Forces and potentials from energy bounds for ¹Σ⁺ and ³Σ⁺ in BeLiH⁶⁺ (line with spacings R and 3R/2, R = 1 bohr)

Two electrons move in the continuum around fixed nuclei: Be, Li and H lie on a line in that order, with spacings R and 3R/2, where R = 1. In atomic units Ĥ = h₁ + h₂ + 1/r₁₂, with h = −∇²/2 − 4/r_Be − 3/r_Li − 1/r_H. Energies omit the nuclear repulsion, 12/1 + 3/1.5 + 4/2.5 = 15.6. The point group is C∞v, of whose rotations about the z axis only multiples of 45° are used to sort the states. In each of the sectors ¹Σ⁺ (totally symmetric) and ³Σ⁺, the levels are E₀ ≤ E₁ ≤ …, with each multiplet counted once. What does an enclosure of E₀ prove about the exact state?

Bounds are rounded outwards (lower ones and ρ down, upper ones up), and the factor 2λ + 2c − s is rounded up. Relative widths come from the printed numbers.

Certified lower bounds on the levels of h include −11.586 (1σ), −8.675 (2σ), −4.318 (3σ) and −4.034 (4σ). Their sums bound the levels of Ĥ, as the repulsion is positive. Bazley's projection, 1/r₁₂ ≥ (Q r₁₂ Q)⁻¹ with Q spanned by the pairs of 21 orbitals, restores part of it:

sector | some low configurations without repulsion | Bazley's E₀ ≥ | Bazley's E₁ ≥
¹Σ⁺ | (1σ)² −23.172, 1σ 2σ −20.261, (2σ)² −17.350 | −21.246 | −18.848
³Σ⁺ | 1σ 2σ −20.261, 1σ 3σ −15.904, 1σ 4σ −15.620 | −19.277 | −15.243

A normalized ψ of K correlated Gaussians has λ = ⟨Ĥ⟩ and r = (Ĥ − λ)ψ. Even with half its kinetic energy, h is certified to stay above −22. So with T the electrons' kinetic energy and any s > 0, Ĥ + c ≥ (T + s)/2 for c = 44 + s/2. Given ρ ≤ E₁ and μ ≥ ⟨r|(Ĥ + c)⁻¹|r⟩, the weighted Temple inequality bounds λ − E₀ by ε = μ(ρ + c)/(ρ − λ). Where Bazley's bound on E₀ is closer, ε is the distance to that. The part χ of ψ orthogonal to the exact state lies above ρ and has ⟨χ|Ĥ − E₀|χ⟩ ≤ ε, so ‖χ‖² ≤ b = ε/(ρ − λ) and ⟨χ|T|χ⟩ ≤ τ = 2ε + (2λ + 2c − s)b. By hydrogen's inequality ⟨χ|1/r|χ⟩ ≤ ‖χ‖‖∇χ‖, its 1/r₁₂ is at most √(bτ), and its Σ1/r over both electrons twice that. For an operator A ≥ 0, √⟨A⟩ obeys the triangle inequality, so the exact mean lies between the two values (√⟨ψ|A|ψ⟩ ± √⟨χ|A|χ⟩)², once the larger is divided by 1 − b. Each step is rounded outwards, with μ covering the rounding of λ, and each ± has one more unit in its last digit for the rounding of the root before it.

¹Σ⁺ has ρ = −18.848, s = 10 and c = 49. Some smaller bases give:

K | λ | μ | ε | b | τ | √(T in ψ) ± √τ | exact T
32 | −21.0805 | 0.00515 | 0.0696 | 0.0312 | 1.57 | 3.54 ± 1.27 | [5, 24]
64 | −21.08252 | 0.000498 | 0.00672 | 0.00301 | 0.152 | 3.541 ± 0.391 | [9.9, 15.6]
128 | −21.082707 | 3.78×10⁻⁵ | 0.000511 | 0.000229 | 0.0116 | 3.541 ± 0.109 | [11.7, 13.4]

At K = 256 (53 s), λ = −21.0827202 and μ = 3.93×10⁻⁶. Rounding up, ε = 0.0000531, b = 0.0000531/2.2347202 = 2.38×10⁻⁵, τ = 2·0.0000531 + 45.84·2.38×10⁻⁵ = 0.00120 and √(bτ) = 0.000169.

A | mean in ψ | its root ± √(bound in χ) | exact mean | relative width
T | 12.53874 | 3.5410 ± 0.0348 | [12.29, 12.79] | 4.0%
1/r₁₂ | 1.85566 | 1.3622 ± 0.0131 | [1.820, 1.892] | 3.9%
Σ1/r_Be | 6.51408 | 2.5523 ± 0.0185 | [6.42, 6.61] | 2.9%
Σ1/r_Li | 2.84255 | 1.6860 ± 0.0185 | [2.78, 2.91] | 4.6%
Σ1/r_H | 0.89315 | 0.9451 ± 0.0185 | [0.858, 0.929] | 7.9%

³Σ⁺ has ρ = −15.243, s = 10 and c = 49. Some smaller bases give:

K | λ | μ | ε | b | τ | √(T in ψ) ± √τ | exact T
32 | −19.2554 | 0.00432 | 0.0216 | 0.00539 | 0.310 | 3.721 ± 0.558 | [10.0, 18.5]
64 | −19.25712 | 0.000393 | 0.00331 | 0.000825 | 0.0475 | 3.721 ± 0.219 | [12.2, 15.6]
128 | −19.257273 | 3.37×10⁻⁵ | 0.000284 | 7.08×10⁻⁵ | 0.00408 | 3.7213 ± 0.0640 | [13.37, 14.33]

At K = 256 (45 s), λ = −19.2572845 and μ = 4.41×10⁻⁶. Rounding up, ε = 0.0000371, b = 0.0000371/4.0142845 = 9.25×10⁻⁶, τ = 2·0.0000371 + 49.49·9.25×10⁻⁶ = 0.000532 and √(bτ) = 7.02×10⁻⁵.

A | mean in ψ | its root ± √(bound in χ) | exact mean | relative width
T | 13.84774 | 3.7213 ± 0.0232 | [13.67, 14.03] | 2.6%
1/r₁₂ | 0.982178 | 0.99105 ± 0.00839 | [0.965, 0.999] | 3.5%
Σ1/r_Be | 5.11581 | 2.2618 ± 0.0120 | [5.06, 5.18] | 2.3%
Σ1/r_Li | 4.18726 | 2.0463 ± 0.0120 | [4.138, 4.237] | 2.4%
Σ1/r_H | 1.06219 | 1.0306 ± 0.0120 | [1.037, 1.088] | 4.8%

The total energy E is E₀ ∈ [λ − ε, λ] plus the centres' own 15.6. The virial theorem gives the force on a uniform stretch, −R dE/dR = E + ⟨T⟩:

state | E | E + ⟨T⟩ | dE/dR | the frame tends to
¹Σ⁺ | [−5.4828, −5.4827] | [6.8072, 7.3073] | [−7.31, −6.80] | expand
³Σ⁺ | [−3.6574, −3.6572] | [10.0126, 10.3728] | [−10.38, −10.01] | expand

The exact means are ordered as follows.
T: ¹Σ⁺ < ³Σ⁺
1/r₁₂: ³Σ⁺ < ¹Σ⁺
Σ1/r_Be: ³Σ⁺ < ¹Σ⁺
Σ1/r_Li: ¹Σ⁺ < ³Σ⁺
Σ1/r_H: ¹Σ⁺ < ³Σ⁺